The order of the low levels of two electrons on charges 3/2, 1/2 and 1/2 (equilateral triangle, R = 1.5 bohr)

Two electrons move in the continuum around fixed point charges: X(1), X(2) and X(3) form an equilateral triangle of side R, where R = 1.5. In atomic units Ĥ = h₁ + h₂ + 1/r₁₂, with h = −∇²/2 − (3/2)/r_X(1) − (1/2)/r_X(2) − (1/2)/r_X(3). Energies omit the Coulomb energy among the centres, (1/4)/1.5 + 2·(3/4)/1.5 ≈ 1.167. The point group is C2v, with X(1) at (0, 0, 0.52), X(2) at (0, 0.75, −0.78) and X(3) at (0, −0.75, −0.78). Levels are numbered 1¹A₁, 2¹A₁, … in each sector. How much of their order can be proved?

Bounds are rounded outwards (lower ones down, upper ones up). Gaps come from the printed numbers.

The states of h below −0.154 are counted by the eigenvalues above 1 of its Birman–Schwinger kernel. Expanding that in 1518 Sturmians, with a bound on the rest, shows that eigenvalue number 31 is at most 0.918, so there are only 30: 13×a₁ + 7×b₂ + 7×b₁ + 3×a₂. Gaussian orbitals |i⟩ approximate those, and 5×a₁ + 3×b₂ + 3×b₁ + a₂ more allow for correlation. Bounds on their residuals prove h ≥ Σ eᵢ|i⟩⟨i| − 0.154(1 − P), where P projects on all 42. These are the main ones used below, with their radius about the centre of charge, their mean inverse distance from each kind of centre (which shows where they sit) and their e:

orbital | √⟨r²⟩ | ⟨1/r_X(1)⟩ | ⟨1/r_X(2)⟩ | e
1a₁ | 1.14 | 1.50 | 0.73 | −1.8105
2a₁ | 2.09 | 0.67 | 0.70 | −0.8560
1b₂ | 2.37 | 0.53 | 0.57 | −0.7373
1b₁ | 2.56 | 0.51 | 0.45 | −0.6733
3a₁ | 3.4 | 0.46 | 0.34 | −0.5808

Without repulsion a configuration has its bare energy, the sum of its e. A state with an electron outside P is only known to lie above −1.8105 − 0.154 = −1.9645, a ceiling on every bound from these orbitals. Bazley's projection restores part of the repulsion: by Cauchy–Schwarz, 1/r₁₂ is at least the operator that is (Q r₁₂ Q)⁻¹ on a set Q of configurations and 0 elsewhere, so that replacement lowers every level. Here Q holds all 1764 products, and the true Ĥ in the same space gives upper bounds (22 s). Each gap is relative to the level's distance below the one-electron ion at −1.810.

level | leading configuration (uncertified) | its bare energy | lower | upper | gap
1¹A₁ | (1a₁)² 92% | −1.8105 − 1.8105 = −3.6210 | −2.821 | −2.783 | 3.9%
1³A₁ | 1a₁ 2a₁ 92% | −1.8105 − 0.8560 = −2.6665 | −2.229 | −2.223 | 1.5%
1³B₂ | 1a₁ 1b₂ 89% | −1.8105 − 0.7373 = −2.5478 | −2.137 | −2.132 | 1.6%
2¹A₁ | 1a₁ 2a₁ 69% | −1.8105 − 0.8560 = −2.6665 | −2.134 | −2.118 | 5.2%
1³B₁ | 1a₁ 1b₁ 85% | −1.8105 − 0.6733 = −2.4838 | −2.097 | −2.093 | 1.4%
1¹B₂ | 1a₁ 1b₂ 74% | −1.8105 − 0.7373 = −2.5478 | −2.093 | −2.085 | 2.9%
2³A₁ | 1a₁ 3a₁ 84% | −1.8105 − 0.5808 = −2.3913 | −2.077 | −2.073 | 1.5%
1¹B₁ | 1a₁ 1b₁ 72% | −1.8105 − 0.6733 = −2.4838 | −2.067 | −2.061 | 2.4%
3¹A₁ | 1a₁ 3a₁ 67% | −1.8105 − 0.5808 = −2.3913 | −2.051 | −2.042 | 3.9%

The same calculation puts every other level at −1.967 or above, so exactly 5·1 + 4·3 = 17 states lie lower, counting each level's spin and spatial degeneracy. The proved order is 1¹A₁ < 1³A₁ < {1³B₂, 2¹A₁} < {1³B₁, 1¹B₂} < 2³A₁ < 1¹B₁ < 3¹A₁, with overlapping enclosures in braces. Repulsion puts 2³A₁ below 1¹B₁, although 1a₁ 3a₁ starts 0.0925 above 1a₁ 1b₁.

Separate Temple–Lehmann bounds with correlated Gaussians narrow 1¹A₁ to [−2.78792277, −2.78791948], 1³A₁ to [−2.2243115, −2.2242556] and 1³B₂ to [−2.1333924, −2.1333370].

Where one configuration makes up at least half of both a triplet and a singlet of the same symmetry, the best of these enclosures test Hund's rule. The means are those of the pure configuration in each spin:

configuration | levels | ⟨r₁₂⟩ | ⟨1/r₁₂⟩ | singlet − triplet | lower level
1a₁ 2a₁ | 1³A₁, 2¹A₁ | 2.44, 2.06 | 0.481, 0.677 | [0.0902556, 0.1063115] | triplet
1a₁ 1b₂ | 1³B₂, 1¹B₂ | 2.57, 2.28 | 0.459, 0.577 | [0.0403370, 0.0483924] | triplet
1a₁ 1b₁ | 1³B₁, 1¹B₁ | 2.70, 2.45 | 0.440, 0.535 | [0.026, 0.036] | triplet
1a₁ 3a₁ | 2³A₁, 3¹A₁ | 3.31, 3.23 | 0.355, 0.433 | [0.022, 0.035] | triplet